Foreseeing from small pieces where a 2-RDM bound needs help: 8 electrons in 8 orbitals of the molecule CN=C=CCF with its N–C3 bond stretched to 1.40 Å

The molecule C₄H₆FN (SMILES CN=C=CCF, with its heavy atoms numbered from the left), with its N–C3 bond stretched from 1.21 to 1.40 Å. Bond lengths in Å: C3–C4 1.30; C4–C5 1.49. We keep 8 electrons in 8 localized RHF/6-31G orbitals, and freeze the other 38. Filled in the mean field: 1 = σ(C4–C5), 2 = σ(N–C3), 3 = π(C3–C4), 4 = π(N–C3). Empty: 5 = π*(N–C3), 6 = σ*(N–C3), 7 = π*(C3–C4), 8 = σ*(C4–C5).

H = Σ h_pq E_pq + ½ Σ (pq|rs)(E_pq E_rs − δ_qr E_ps), where E_pq = a_p†a_q + b_p†b_q, and a and b annihilate up and down electrons. Our bounds are for this finite model, defined by these rounded integrals, with h_pq = h_qp, (pq|rs) = (qp|rs) = (rs|pq) and all others zero. Repulsion integrals under 12 were replaced by their mean field. All energies are in millihartree.
h11 = −3112, h22 = −3796, h33 = −2932, h44 = −2926, h55 = −2837, h66 = −2737, h77 = −2775, h88 = −2100, h12 = 14, h13 = 8, h14 = −21, h15 = 35, h18 = −243, h23 = −14, h26 = 70, h34 = −1, h36 = −25, h37 = −175, h45 = 165, h48 = 24, h56 = 2, h57 = −1, h58 = 42, h67 = −45, h68 = −16, h78 = 4
(11|11) = 697, (11|22) = 217, (11|33) = 394, (11|44) = 208, (11|55) = 252, (11|66) = 220, (11|77) = 376, (11|88) = 638, (22|22) = 743, (22|33) = 345, (22|44) = 527, (22|55) = 529, (22|66) = 705, (22|77) = 422, (22|88) = 214, (33|33) = 462, (33|44) = 297, (33|55) = 357, (33|66) = 347, (33|77) = 461, (33|88) = 387, (44|44) = 487, (44|55) = 480, (44|66) = 532, (44|77) = 349, (44|88) = 205, (55|55) = 522, (55|66) = 548, (55|77) = 412, (55|88) = 248, (66|66) = 721, (66|77) = 428, (66|88) = 217, (77|77) = 496, (77|88) = 372, (88|88) = 633
(13|13) = 24, (17|17) = 20, (18|18) = 152, (23|23) = 15, (24|24) = 59, (25|25) = 29, (26|26) = 174, (27|27) = 26, (36|36) = 13, (37|37) = 133, (38|38) = 15, (45|45) = 153, (46|46) = 29, (56|56) = 43, (57|57) = 14, (67|67) = 30, (78|78) = 17
(11|14) = −15, (11|15) = 55, (11|26) = −33, (11|37) = −106, (11|45) = −53, (11|48) = 24, (11|58) = 17, (22|15) = −28, (22|18) = 27, (22|26) = 28, (22|36) = 13, (22|37) = 121, (22|45) = 22, (22|48) = −25, (22|67) = −13, (33|18) = 78, (33|26) = −68, (33|37) = −15, (33|45) = −81, (33|58) = 18, (44|15) = −24, (44|18) = 24, (44|26) = 46, (44|37) = 78, (44|45) = 59, (44|48) = −21, (55|14) = 12, (55|15) = −26, (55|18) = 37, (55|37) = 90, (55|48) = −18, (66|15) = −29, (66|18) = 29, (66|26) = 49, (66|37) = 119, (66|45) = 40, (66|48) = −25, (66|67) = −14, (77|14) = 12, (77|18) = 80, (77|26) = −74, (77|37) = 22, (77|45) = −75, (77|58) = 19, (88|14) = −13, (88|15) = 48, (88|26) = −32, (88|37) = −104, (88|45) = −51, (88|48) = 24, (88|58) = 16
(13|17) = −20, (13|38) = 15, (13|78) = −17, (14|45) = −13, (15|37) = −24, (17|38) = −15, (17|78) = 17, (18|37) = −37, (18|58) = 20, (23|27) = 18, (23|36) = −13, (23|67) = −19, (24|56) = 46, (25|46) = 28, (26|37) = −34, (26|45) = 126, (26|58) = −12, (27|36) = −16, (27|67) = −24, (36|67) = 17, (37|45) = −23, (38|78) = −15, (45|58) = −13

We want to raise a lower bound on the energy E of the lowest singlet. In a large molecule, trying every condition would be too slow. Can small pieces of it, as in the method of increments, tell us which to add? The variational 2-RDM (two-electron reduced density matrix) lower bound, or bootstrap, is a semidefinite program. Its unknowns are the one- and two-body moments (expectation values), and it minimizes ⟨H⟩ under conditions that the true state meets. The moments that it finds, the minimizer, need not be those of any state. They can be taken real, and averaged over spin rotations. We start with the sum rules ⟨N⟩ = 8, ⟨E_pq N⟩ = 8⟨E_pq⟩ and ⟨S²⟩ = 0, and with ⟨O†O⟩ ≥ 0 for every O that removes two electrons (the P condition), adds two (Q) or moves one (G). At each step we try several further conditions, and keep the cheapest that gains at least three quarters as much as the best.

For orbital 1, say, α1 = a1†a1, β1 = b1†b1, α1′ = 1 − α1, n1 = E11, m1 = 2 − n1, S1 is its spin, and z1, s1 and d1 project on zero, single and double occupation. A configuration lists the number of electrons in each orbital. The upper bound comes from a truncated configuration-interaction (CI) trial state, here multireference CISD (up to two electrons moved from 22220000 or 22202000), at −15492.950. Its main configurations, with their weights rounded down, are 22220000 91.4%, 22202000 3.3%, 22020020 2.1%, 21211100 1.1%, 02220002 0.52%, 20220200 0.44%. We build several such states with the help of full CI, which is affordable here, and pick one with a small error. Full CI also guides the search, by showing how much is left to gain. Numbers are computed in floating point unless they are called proved. Proved bounds are rounded outwards. Unproved energies and gains can be off by 1 in their last digit, as we round them so that they add up. Working uses the printed numbers, an expectation value given without working uses the unrounded moments, and a 0 may be a small number rounded.

We group each empty orbital with the filled one with which it has the largest exchange integral (pq|pq), which gives {1,8}, {2,6}, {3,7} and {4,5}. A piece is a few of these groups, with the other orbitals frozen at their mean-field occupations. P, Q and G are exact for two electrons or two holes, so the error starts with pairs of groups. We compare them with the lowest singlet of each such piece that has two to four empty orbitals.
piece | filled orbitals | largest integral that excites both | gap
{1,2,6,8} | σ(C4–C5) and σ(N–C3) | none | 0.000
{1,3,7,8} | σ(C4–C5) and π(C3–C4) | (18|37) = −37 | 1.302
{1,4,5,8} | σ(C4–C5) and π(N–C3) | none | 0.079
{2,3,6,7} | σ(N–C3) and π(C3–C4) | (26|37) = −34 | 1.512
{2,4,5,6} | σ(N–C3) and π(N–C3) | (26|45) = 126 | 1.805
{3,4,5,7} | π(C3–C4) and π(N–C3) | (37|45) = −23 | 0.573
If these errors simply added, the whole bound's would be 5.271.

Step 1. P, Q and G give −15506.795, which leaves a gap of 13.845. We show a few of the moments, rounded, in units of 10⁻⁴. We mostly pick ones that differ a lot from the trial state's, or that a test below depends on.
moment | meaning | trial state | minimizer
d6 | σ*(N–C3) doubly occupied | 52 | 83
m2n6 | holes in σ(N–C3) times electrons in σ*(N–C3) | 321 | 455
m3m4 | holes in π(C3–C4) times holes in π(N–C3) | 47 | 638
m4n6 | holes in π(N–C3) times electrons in σ*(N–C3) | 148 | 283
m4n7 | holes in π(N–C3) times electrons in π*(C3–C4) | 47 | 600
S4·S6 | spin correlation of π(N–C3) and σ*(N–C3) | 28 | 51
E62E54 | electrons from σ(N–C3) to σ*(N–C3) and from π(N–C3) to π*(N–C3) | −1825 | −2148
Against the trial state, the minimizer changes the terms of H that move no electrons by +21.48. Among the others, it saves most on moving two electrons from σ(N–C3) and π(N–C3) to π*(N–C3) and σ*(N–C3) (−8.96), then two electrons from σ(C4–C5) and π(C3–C4) to π*(N–C3) and π*(C3–C4) (−4.86), then a pair from π(C3–C4) to π*(C3–C4) (−4.52).
With K = n5 + n6 + n7 + n8 electrons excited, ⟨K(K − 1)⟩/⟨K⟩ would be 1 for double excitations alone. It is 1.08 in the trial state and 2.34 in the minimizer, whose excitations come in larger bunches.

To find the numbered tests, we scan thousands of simple inequalities at the minimizer, and pick a few that it breaks, favouring short ones with a large estimated gain.

(1) The spin of π(N–C3) can couple to σ*(N–C3) only while that holds one electron, and S4·S6 is −¾ in a singlet and ¼ in a triplet. So S4·S6 ≤ ¼ s6.
⟨¼ s6 − S4·S6⟩ = ¼(129) − 51 = −18.75, which is impossible. The trial state gives 3.9.

(2) An odd number of electrons in σ(N–C3), π(N–C3) and σ*(N–C3) leaves a net spin. With Y = m2 + m4 − n6 − 1 and T = S2 + S4 + S6, Y + 2Tz is odd, so its square is at least 1, and averaging over rotations gives 3Y² + 4T² ≥ 3.
⟨Y²⟩ = ⟨1 − m2 − m4 + 3 n6 + 2 z2 + 2 z4 + 2 d6 + 2 m2m4 − 2 m2n6 − 2 m4n6⟩ = 10000 − 291 − 962 + 3(296) + 2(86) + 2(413) + 2(83) + 2(231) − 2(455) − 2(283) = 9785
⟨T²⟩ = ⟨¾ s2 + ¾ s4 + ¾ s6 + 2 S2·S4 + 2 S2·S6 + 2 S4·S6⟩ = ¾(119) + ¾(135) + ¾(129) + 2(−75) + 2(−69) + 2(51) ≈ 101
⟨3Y² + 4T² − 3⟩ = 3(9785) + 4(101) − 30000 = −241, which is impossible. The trial state gives 87.

Erdahl's T1 condition is ⟨O†O + OO†⟩ ≥ 0 for any sum O of products of three annihilators. The three-body terms cancel. T2 is like T1, but for products of a creator followed by two annihilators. Braces limit O to some orbitals. Doublet or quartet limits O to that spin. We can ask that a few orbitals have a positive reduced density matrix, with only the electron numbers and spins that the other orbitals can complete. Its higher moments are new unknowns, shared with any other condition on those orbitals.
A condition's cost is its number of Lagrange multipliers: one for an equation or inequality, and r(r + 1)/2 for each spin block with r rows, which makes 6304 for P, Q and G. Its gain is the rise in the bound when we add it and solve again. Its gain in its piece is defined in the same way, for the piece made of its own orbitals, with the conditions kept so far that lie there.
condition | cost | gain in its piece | gain
T1 on {2,3,6,7} | 220 | 1.489 | 1.313
quartet T2 on {1,2,6,8} | 300 | 0.000 | 0.025
quartet T2 on {1,3,7,8} | 300 | 1.271 | 0.600
quartet T2 on {2,4,5,6} | 300 | 1.259 | 1.122
density matrix of {1,4,5,8} | 945 | 0.079 | 1.516
density matrix of {3,4,5,7} | 945 | 0.573 | 0.734
We keep T1 on {2,3,6,7}, and the gap falls to 12.532.

Step 2.
moment | meaning | trial state | minimizer
z2 | σ(N–C3) empty | 52 | 83
m3m4 | holes in π(C3–C4) times holes in π(N–C3) | 47 | 564
m3n5 | holes in π(C3–C4) times electrons in π*(N–C3) | 53 | 564
S2·S4 | spin correlation of σ(N–C3) and π(N–C3) | −52 | −73
E62E54 | electrons from σ(N–C3) to σ*(N–C3) and from π(N–C3) to π*(N–C3) | −1825 | −2086
⟨K(K − 1)⟩/⟨K⟩ is 2.15, against 1.08 in the trial state.

The negative eigenvalues of the whole T1 matrix, over spin orbitals, add up to −3041 in those units, with most weight on products of the orbitals 138 (10%), 357 (7%), 246 (6%) and 457 (6%). Those of T2 add up to −15467, led by 7†37 (2%), 7†18 (2%), 3†37 (2%) and 5†45 (2%).

(3) The spin of σ(N–C3) can't pair fully with π(N–C3) and σ*(N–C3) at once. They have spin j ≤ 1, and its product with a spin ½ is at least −(j + 1)/2. So S2·(S4 + S6) ≥ −s2.
⟨s2 + S2·S4 + S2·S6⟩ = 117 + (−73) + (−69) = −25, which is impossible. The trial state gives 11.4.

(4) W = S2·S4 − 3 S2·S5 vanishes unless σ(N–C3) has an unpaired electron. If only orbital 4 has one too, W ≥ −¾, and if only 5 has, W ≥ −¾. If both have, W is −½ in the quartet and ½ ± ½√13 in the doublets. So, rounding down, W ≥ −(11/8) s2.
⟨(11/8) s2 + S2·S4 − 3 S2·S5⟩ = (11/8)(117) + (−73) − 3(48) ≈ −56, which is impossible. The trial state gives 37.

T2′ extends T2 by letting each of its two squares add its own single annihilators, on any of the same orbitals, to O.
condition | cost | gain in its piece | gain
quartet T2 on {1,3,7,8} | 300 | 1.271 | 0.575
quartet T2 on {2,3,6,7} | 300 | 0.000 | 0.379
quartet T2 on {2,4,5,6} | 300 | 1.259 | 0.871
density matrix of {1,2,6,8} | 945 | 0.000 | 0.383
density matrix of {1,4,5,8} | 945 | 0.079 | 1.328
T1 on {1,3,4,5,7,8} | 2695 | 3.687 | 4.022
T2′ on {3,4,5,7} | 2928 | 0.560 | 0.501
We keep T1 on {1,3,4,5,7,8}, and the gap falls to 8.510.

Step 3.
moment | meaning | trial state | minimizer
z2 | σ(N–C3) empty | 52 | 78
m3n5 | holes in π(C3–C4) times electrons in π*(N–C3) | 53 | 396
m4n7 | holes in π(N–C3) times electrons in π*(C3–C4) | 47 | 381
E23E76 | electrons from π(C3–C4) to σ(N–C3) and from σ*(N–C3) to π*(C3–C4) | 168 | 276
E62E54 | electrons from σ(N–C3) to σ*(N–C3) and from π(N–C3) to π*(N–C3) | −1825 | −2065
⟨K(K − 1)⟩/⟨K⟩ is 1.82, against 1.08 in the trial state.

(5) This tests the amplitude for moving two electrons from π(C3–C4) and σ*(N–C3) to σ(N–C3) and π*(C3–C4) with the T2 operators u = b2†a2a6, v = b4†a4a6 and w = b3†a2a7, writing (u,v) for ⟨u†v + vu†⟩.
(u,u) = ⟨α2β2′α6 + α2′β2α6′⟩ = ⟨½ m2 − z2 + ⅔ S2·S6⟩ = ½(276) − 78 + ⅔(−68) ≈ 14.7
(v,v) = ⟨α4β4′α6 + α4′β4α6′⟩ = ⟨½ m4 − z4 + ⅔ S4·S6⟩ = ½(955) − 399 + ⅔(45) = 108.5
(w,w) = ⟨α2β3′α7 + α2′β3α7′⟩ = ⟨½ m2 − ¼ m2m3 − ¼ m2n7 + ¼ m3n7 + ⅓ S2·S3 + ⅓ S2·S7 + ⅓ S3·S7⟩ = ½(276) − ¼(149) − ¼(122) + ¼(1143) + ⅓(−15) + ⅓(4) + ⅓(−18) ≈ 346
(u,v) = ⟨−a2†b4†b2a4⟩ = ⟨⅔ S2·S4⟩ = ⅔(−73) ≈ −49
(u,w) = ⟨−a7†b2†b3a6⟩ = ⟨−⅓ E23E76 − ⅙ E73E26⟩ = −⅓(276) − ⅙(−154) ≈ −66
(v,w) = 0
For O = 5u + 2v + w, (O,O) = 25(14.7) + 4(108.5) + 346 + 20(−49) + 10(−66) + 4(0) = −492.5, which is impossible. The trial state gives 156.

From here on, if no candidate gains much, we also try T2′ on one or two pieces of three groups, which we pick by an estimate on the whole molecule.
condition | cost | gain in its piece | gain
T1 on {1,3,7,8} | 220 | 1.271 | 0.000
T1 on {1,4,5,8} | 220 | 0.059 | 0.000
quartet T2 on {1,2,6,8} | 300 | 0.000 | 0.000
quartet T2 on {2,4,5,6} | 300 | 1.259 | 0.528
density matrix of {1,4,5,8} | 945 | 0.079 | 0.203
density matrix of {3,4,5,7} | 945 | 0.573 | 0.136
T1 on {1,2,4,5,6,8} | 2695 | 1.669 | 1.145
quartet T2 on {1,2,3,6,7,8} | 4095 | 1.361 | 0.423
We keep T1 on {1,2,4,5,6,8}, and the gap falls to 7.365.

Step 4. The unit is now 10⁻⁵.
moment | meaning | trial state | minimizer
z2 | σ(N–C3) empty | 520 | 643
m3n5 | holes in π(C3–C4) times electrons in π*(N–C3) | 533 | 3829
m4n7 | holes in π(N–C3) times electrons in π*(C3–C4) | 472 | 3708
S2·S5 | spin correlation of σ(N–C3) and π*(N–C3) | 278 | 384
E62E54 | electrons from σ(N–C3) to σ*(N–C3) and from π(N–C3) to π*(N–C3) | −18248 | −20487
Against the trial state, the minimizer changes the terms of H that move no electrons by +15.53. Among the others, it saves most on moving two electrons from σ(N–C3) and π(N–C3) to π*(N–C3) and σ*(N–C3) (−6.08), then a pair from π(C3–C4) to π*(C3–C4) (−3.59), then a pair from σ(C4–C5) to σ*(C4–C5) (−2.43).
⟨K(K − 1)⟩/⟨K⟩ is 1.75, against 1.08 in the trial state.

The negative eigenvalues of T1 add up to −8610, led by 246 (8%), 256 (8%), 178 (6%) and 357 (5%). Those of T2 add up to −47361, led by 7†37 (3%), 5†45 (2%), 3†37 (2%) and 5†26 (2%).

(6) The spin of π*(N–C3) can couple to σ(N–C3) only while that holds one electron. So S2·S5 ≤ ¼ s2.
⟨¼ s2 − S2·S5⟩ = ¼(1432) − 384 = −26, which is impossible. The trial state gives 35.

condition | cost | gain in its piece | gain
T1 on {1,3,7,8} | 220 | 1.271 | 0.000
T1 on {2,4,5,6} | 220 | 1.259 | 0.000
quartet T2 on {2,3,6,7} | 300 | 0.000 | 0.058
quartet T2 on {2,4,5,6} | 300 | 1.259 | 0.013
density matrix of {1,2,6,8} | 945 | 0.000 | 0.057
density matrix of {1,4,5,8} | 945 | 0.079 | 0.132
density matrix of {3,4,5,7} | 945 | 0.573 | 0.123
T2′ on {1,3,4,5,7,8} | 30201 | 0.754 | 0.973
T2′ on {2,3,4,5,6,7} | 30201 | 4.370 | 2.535
The last addition has cut the gain of quartet T2 on {2,4,5,6} from 0.528 to 0.013. We keep T2′ on {2,3,4,5,6,7}, and the gap falls to 4.830.

Step 5. The unit is now 10⁻⁴.
moment | meaning | trial state | minimizer
m1m4 | holes in σ(C4–C5) times holes in π(N–C3) | 10 | 139
m1n5 | holes in σ(C4–C5) times electrons in π*(N–C3) | 18 | 152
m4n8 | holes in π(N–C3) times electrons in σ*(C4–C5) | 21 | 159
E73² | a pair from π(C3–C4) to π*(C3–C4) | −2939 | −3195
E62E54 | electrons from σ(N–C3) to σ*(N–C3) and from π(N–C3) to π*(N–C3) | −1825 | −1965
⟨K(K − 1)⟩/⟨K⟩ is 1.41, against 1.08 in the trial state.

condition | cost | gain in its piece | gain
T1 on {3,4,5,7} | 220 | 0.510 | 0.000
quartet T2 on {1,3,7,8} | 300 | 1.271 | 0.000
quartet T2 on {2,3,6,7} | 300 | 0.000 | 0.000
density matrix of {1,2,6,8} | 945 | 0.000 | 0.014
density matrix of {2,4,5,6} | 945 | 1.805 | 0.000
T1 on {1,2,3,6,7,8} | 2695 | 1.364 | 0.045
T1 on {2,3,4,5,6,7} | 2695 | 0.003 | 0.004
T2′ on {1,4,5,8} | 2928 | 0.079 | 0.017
quartet T2 on {1,2,4,5,6,8} | 4095 | 0.027 | 0.033
T2′ on {1,3,4,5,7,8} | 30201 | 0.754 | 0.797
We keep T2′ on {1,3,4,5,7,8}, and the gap falls to 4.033.

At three of the five steps, a condition with the largest gain in its piece also gained most in the whole. These five additions cost 66012. Leaving out each addition in turn would lose 0.000, 0.000, 0.076, 2.359 and 0.797. So T1 on {1,3,4,5,7,8}, for one, could now be dropped. For comparison, P, Q and G would leave 5.647 with all of T1 at a cost of 15792, or 3.037 with all of T2′ at a cost of 164856.

For the conditions that we kept, the Lagrange multipliers write H as a constant plus terms with nonnegative expectation values (a sum-of-squares certificate, too long to print). Rounding them and the trial state, checking in exact arithmetic and rounding the result outwards proves −15496.983 ≤ E ≤ −15492.949.
Evaluating the certificate in the trial state shows where the remaining gap is, rounded so as to add up: 0.110 in P, 0.285 in Q, 1.390 in G, 0.003 in T1 on {1,3,4,5,7,8}, 0.116 in T1 on {1,2,4,5,6,8}, 1.278 in T2′ on {2,3,4,5,6,7} and 0.851 in T2′ on {1,3,4,5,7,8}. The other condition has under 0.001. Full CI gives −15495.649, so 2.699 of the gap is the trial state's own error.